A pentagon in the magnetic field B = 1

The vertices are (0, 0), (7, 3), (7, 6), (1, 5) and (0, 2). Bound the lowest eigenvalue λ₁ of the continuum (−i∇ − A)², with curl A = B and hard walls.

Bounds, including that on |A|, are rounded outwards (lower ones down, upper ones up). Percentages come from the printed bounds.

The flux is 1×26/2π = 4.14 quanta. Take A = B(0.2x − 0.7y + 1.7, 0.3x − 0.2y − 0.1).

corner | A/B | squared
(0, 0) | (1.7, −0.1) | 2.9
(7, 3) | (1, 1.4) | 2.96
(7, 6) | (−1.1, 0.8) | 1.85
(1, 5) | (−1.6, −0.8) | 3.2
(0, 2) | (0.3, −0.5) | 0.34

So |A| ≤ 1.79B, and by the triangle inequality no √λₙ moves faster than 1.79 per unit of B. If the bound so carried for level n exceeds Ritz value n − 1, Lehmann–Goerisch restores tight lower bounds below n. Each step thus spends at least one level. At B = 0, where Lehmann–Goerisch starts the chain from Liu's bound on a higher level, 0.93382 ≤ λ₁ ≤ 0.93383. Each row carries one bound to the next field, checks it against the Ritz value below it, and encloses λ₁ there.

at the old B | new B | carried bound | Ritz | λ₁
λ₃₂ ≥ 18.69 | 0.01 | (√18.69 − 0.0179)² ≥ 18.53 | λ₃₁ ≤ 18.27 | 0.9338 to 0.9339
λ₂₉ ≥ 16.94 | 0.02 | (√16.94 − 0.0179)² ≥ 16.79 | λ₂₈ ≤ 16.57 | 0.9339 to 0.9340
λ₂₆ ≥ 15.79 | 0.05 | (√15.79 − 0.0537)² ≥ 15.36 | λ₂₅ ≤ 14.95 | 0.9346 to 0.9347
λ₂₅ ≥ 14.82 | 0.06 | (√14.82 − 0.0179)² ≥ 14.68 | λ₂₄ ≤ 14.26 | 0.9350 to 0.9351
λ₂₂ ≥ 13.48 | 0.08 | (√13.48 − 0.0358)² ≥ 13.21 | λ₂₁ ≤ 12.94 | 0.9359 to 0.9360
λ₂₁ ≥ 12.80 | 0.13 | (√12.80 − 0.0895)² ≥ 12.16 | λ₂₀ ≤ 12.02 | 0.9395 to 0.9396
λ₂₀ ≥ 11.90 | 0.14 | (√11.90 − 0.0179)² ≥ 11.77 | λ₁₉ ≤ 11.59 | 0.9404 to 0.9405
λ₁₉ ≥ 11.52 | 0.16 | (√11.52 − 0.0358)² ≥ 11.27 | λ₁₈ ≤ 11.13 | 0.9424 to 0.9425
λ₁₈ ≥ 11.05 | 0.17 | (√11.05 − 0.0179)² ≥ 10.93 | λ₁₇ ≤ 10.78 | 0.9435 to 0.9436
λ₁₇ ≥ 10.71 | 0.23 | (√10.71 − 0.1074)² ≥ 10.01 | λ₁₆ ≤ 9.877 | 0.9516 to 0.9517
λ₁₆ ≥ 9.832 | 0.25 | (√9.832 − 0.0358)² ≥ 9.608 | λ₁₅ ≤ 9.562 | 0.9548 to 0.9549
λ₁₅ ≥ 9.473 | 0.28 | (√9.473 − 0.0537)² ≥ 9.145 | λ₁₄ ≤ 9.010 | 0.9602 to 0.9603
λ₁₄ ≥ 8.984 | 0.34 | (√8.984 − 0.1074)² ≥ 8.351 | λ₁₃ ≤ 8.271 | 0.9726 to 0.9727
λ₁₃ ≥ 8.243 | 0.38 | (√8.243 − 0.0716)² ≥ 7.836 | λ₁₂ ≤ 7.739 | 0.9822 to 0.9823
λ₁₂ ≥ 7.721 | 0.42 | (√7.721 − 0.0716)² ≥ 7.328 | λ₁₁ ≤ 7.252 | 0.9929 to 0.9930
λ₁₁ ≥ 7.234 | 0.48 | (√7.234 − 0.1074)² ≥ 6.667 | λ₁₀ ≤ 6.607 | 1.010 to 1.011
λ₁₀ ≥ 6.585 | 0.52 | (√6.585 − 0.0716)² ≥ 6.222 | λ₉ ≤ 6.117 | 1.023 to 1.024
λ₉ ≥ 6.109 | 0.58 | (√6.109 − 0.1074)² ≥ 5.589 | λ₈ ≤ 5.506 | 1.045 to 1.046
λ₈ ≥ 5.501 | 0.66 | (√5.501 − 0.1432)² ≥ 4.849 | λ₇ ≤ 4.768 | 1.077 to 1.078
λ₇ ≥ 4.763 | 0.72 | (√4.763 − 0.1074)² ≥ 4.305 | λ₆ ≤ 4.230 | 1.104 to 1.105
λ₆ ≥ 4.225 | 0.78 | (√4.225 − 0.1074)² ≥ 3.795 | λ₅ ≤ 3.755 | 1.132 to 1.133
λ₅ ≥ 3.751 | 0.87 | (√3.751 − 0.1611)² ≥ 3.152 | λ₄ ≤ 3.097 | 1.179 to 1.180
λ₄ ≥ 3.093 | 1 | (√3.093 − 0.2327)² ≥ 2.328 | λ₃ ≤ 2.249 | 1.25418 to 1.25419

After 23 steps with 631 quintic functions (6.0 s), 1.25418 ≤ λ₁ ≤ 1.25419, a width of 0.0031% of the magnetic shift, which is about 1.25419 − 0.93382 = 0.32037. Also 1.653 ≤ λ₂ ≤ 1.654 and 2.247 ≤ λ₃ ≤ 2.249. The Landau bound λ₁ ≥ B reaches 80% of λ₁, and the diamagnetic bound, which is the field-free 0.93382, reaches 74%. Uncertified, the field-free state has the position covariance C ≈ [1.33, 0.340; 0.340, 0.593], so its shift B² det C/tr C ≈ 0.350 in the best linear gauge is 1.09 times the true one.